Nucleation of superconductivity in a film in a reversing magnetic field

The linearized Ginzburg–Landau operator H = −∂²/∂x² + (−i∂/∂y − A(x))² + V(x) acts in the continuum strip, with ψ = 0 at x = 0 and ∂ψ/∂x = 0 at x = 3. The field B = A′ is 0.5 for 0 < x < 1, 2 for 1 < x < 2.5 and −0.5 for 2.5 < x < 3, and A(0) = 0. V is −0.5 for 0 < x < 1, and otherwise 0. Enclose E, the bottom of the spectrum.

Bounds are rounded outwards (lower ones down, upper ones up), and the least values of G and the parabolas' minima are rounded down. Gaps come from the printed numbers.

Here A = ½x, 2x − 1.5 and −½x + 4.75 in turn. For ψ = e^(iky)f(x), the potential for f is (A − k)² + V, with lowest level E(k).

From above, take f = −7 + 8x − x² on 1 < x < 3, and 0 elsewhere.
x | ∫f² | ∫f′² | ∫Af² | ∫A²f²
1 to 2.5 | 4293/160 | 63/2 | 5751/80 | 907281/4480
2.5 to 3 | 4411/160 | 19/6 | 356551/3840 | ≈312.868
The best k is ⟨A⟩ ≈ 3.0283, with energy 0.6373 + 9.4740 − 9.1706, so E ≤ 0.941.

At k = 3, for any continuous F, expanding ∫(f′ + Ff)² ≥ 0 bounds E(k) by the least of G = F′ − F² + (A − 3)² + V.
x | F | G | least
0 to 0.25 | −2 − 1.44x | 3.06 − 8.76x − 1.8236x² | 0.756
0.25 to 0.5 | −2.28 − 0.32x | 2.9816 − 4.4592x + 0.1476x² | 0.788
0.5 to 0.75 | −2.52 + 0.16x | 2.3096 − 2.1936x + 0.2244x² | 0.790
0.75 to 1 | −2.67 + 0.36x | 1.7311 − 1.0776x + 0.1204x² | 0.773
1 to 1.25 | −3.31 + x | 10.2939 − 11.38x + 3x² | 0.756
1.25 to 1.5 | −3.81 + 1.4x | 7.1339 − 7.332x + 2.04x² | 0.725
1.5 to 1.75 | −3.99 + 1.52x | 5.8499 − 5.8704x + 1.6896x² | 0.750
1.75 to 2 | −3.99 + 1.52x | 5.8499 − 5.8704x + 1.6896x² | 0.751
2 to 2.25 | −3.75 + 1.4x | 7.5875 − 7.5x + 2.04x² | 0.747
2.25 to 2.5 | −3.03 + 1.08x | 12.1491 − 11.4552x + 2.8336x² | 0.720
2.5 to 2.75 | −1.93 + 0.64x | −0.0224 + 0.7204x − 0.1596x² | 0.751
2.75 to 3 | −2.04 + 0.68x | −0.4191 + 1.0244x − 0.2124x² | 0.742
The boundary term has the right sign, as F(3) = 0 ≤ 0, so E(3) ≥ 0.720, against an uncertified estimate of 0.830.

A ranges from 0 to 3.5, and beyond those k the potential only rises. In between, E(k) − k² is a minimum of functions linear in k, so it's concave and lies above its chords. Fine step potentials bound E(k) at each node:
k | E(k) ≥ | parabola below E back to the last node (rounded) | its minimum
0 | 2.553 | – | –
2 | 1.369 | k² − 2.5920k + 2.5530 | 0.873 at 1.30
2.7 | 0.903 | k² − 5.3657k + 8.1004 | 0.902 at 2.68
2.9 | 0.841 | k² − 5.9100k + 9.5700 | 0.841 at 2.9
3.1 | 0.833 | k² − 6.0400k + 9.9470 | 0.826 at 3.02
3.5 | 1.003 | k² − 6.1750k + 10.3655 | 0.833 at 3.1
The weakest stretch, 2.9 to 3.1, gives E ≥ 0.826.

Finite elements at k = 3.029 give E ≤ 0.82957. Adding nodes where the bound is weakest, with each E(k) bounded to five places:
nodes | weakest k | lower | gap/max abs(B) | seconds
2 | 1.97 | −1.4 | 1.1 | 0.07
4 | 3.06 | 0.814 | 0.0078 | 0.1
7 | 3.04 | 0.82927 | 1.5e-4 | 0.2
8 | 3.01 | 0.82943 | 7.0e-5 | 0.2
With 8 nodes, the parabolas stay above the unrounded upper bound outside [2.9, 3.04], so any minimizing k lies there.

At k = 3.029, ⟨x⟩ ≈ 2.42, ⟨(A − k)²⟩ ≈ 0.321 and E″ ≈ 1.5, and the regions hold 0.0027, 0.4994 and 0.4979 of the state (uncertified).